Temple and Schur bounds for V₄ as a square

Sites 1, 4 are V⁴⁺ (s = 1/2); sites 2, 3 are V³⁺ (s = 1). H = Σ J Sᵢ·Sⱼ over 4 bonds (model values, cm⁻¹):
J = 200 on 1–4
J = 40 on 1–2, 3–4
J = 10 on 2–3
Bound E(S), the lowest energy of total spin S, and find the ground state's spin.

Bounds are rounded outwards (lower ones down, upper ones up), and the squared elements w and the terms of Schur's sum are rounded up. Errors and differences come from the printed numbers.

With S(…) summing spins, H is H₀ = 200 S₁·S₄ + 10 S(1,3,4)·S₂ plus V = 30 S₁·S₂ − 10 S₂·S₄ + 40 S₃·S₄. If S(1,4) and S(1,3,4) have spins a and b, H₀ has Kambe's levels ε = 100 a(a+1) − 5 b(b+1) + 5 S(S+1) − 160. Piece by piece,
  30 S₁·S₂ ≥ −30×(1/2)×(1 + 1) = −30
  −10 S₂·S₄ ≥ −10×1×(1/2) = −5
  40 S₃·S₄ ≥ −40×(1/2)×(1 + 1) = −40
So V ≥ −30 − 5 − 40 = −75.

By Weyl, a sector's nth level is at least its nth ε − 75; ρ is this bound for n = 2. Its first Kambe state has ⟨H⟩ = η ≥ E, where each bond of V adds J × projection factors × the dot product of the groups it joins. V's squared elements w to other states follow from 6j symbols, and only nonzero ones are listed. Temple gives E ≥ η − Σw/(ρ − η) if η < ρ. The Schur complement gives E ≥ L if L < ρ and Σ w/(ε − 75 − L) ≤ η − L.

S = 1, 4 multiplets: (a, b) = (0, 1) at ε = −160, (1, 2) at 20, (1, 1) at 40, (1, 0) at 50.
  η = −160 + 0 + 0 + 0 = −160, and ρ = −55.
  To (1, 2) at 20: w = (30 + 10)²×5/24 < 333.4
  To (1, 1) at 40: w = (30 + 10 + 2×40)²×1/8 = 1800
  To (1, 0) at 50: w = (30 + 10)²×1/6 < 266.7
  Temple: E ≥ −160 − 2400.1/105 ≥ −182.9.
  Schur: L = −177.2 works, as 333.4/122.2 + 1800/142.2 + 266.7/152.2 ≤ 2.73 + 12.66 + 1.76 = 17.15 ≤ 17.2.

S = 0, 2 multiplets: (a, b) = (0, 1) at ε = −170, (1, 1) at 30.
  η = −170 + 0 + 0 + 0 = −170, and ρ = −45.
  To (1, 1) at 30: w = (30 + 10 + 40)²×1/2 = 3200
  Temple: E ≥ −170 − 3200/125 ≥ −195.6.
  Schur: L = −191.8 works, as 3200/146.8 ≤ 21.8 ≤ 21.8.

S = 2, 3 multiplets: (a, b) = (0, 1) at ε = −140, (1, 2) at 40, (1, 1) at 60.
  η = −140 + 0 + 0 + 0 = −140, and ρ = −35.
  To (1, 2) at 40: w = (30 + 10)²×3/8 = 600
  To (1, 1) at 60: w = (30 + 10 − 2×40)²×1/8 = 200
  Temple: E ≥ −140 − 800/105 ≥ −147.7.
  Schur: L = −146.9 works, as 600/111.9 + 200/131.9 ≤ 5.37 + 1.52 = 6.89 ≤ 6.9.

Diagonalization certifies −172.97 ≤ E(1) ≤ −172.96. Errors from that upper end, relative to η − E ≈ −160 + 172.96 = 12.96, with Schur and Ritz keeping the lowest Kambe states exactly:
  Weyl: ≥ −235 (479%)
  Temple: ≥ −182.9 (77%)
  1 state: ≥ −177.2 (33%), ≤ −160 (100%)
  2 states: ≥ −175.9 (23%), ≤ −161.7 (87%)
  3 states: ≥ −173.40 (3.4%), ≤ −171.1 (14%)
With the true second level, about 6.3, in place of ρ, Temple's formula would give −160 − 2400.1/166.3 ≈ −174.4, an error of 11%.

For other spins Weyl gives E(3) ≥ −5 from (1, 2). That leaves S = 0 and 1 open. With every sector diagonalized, E(0) ≤ −187.1 and any other spin has E ≥ −172.97, so 0 is lowest, by at least 14.13 cm⁻¹.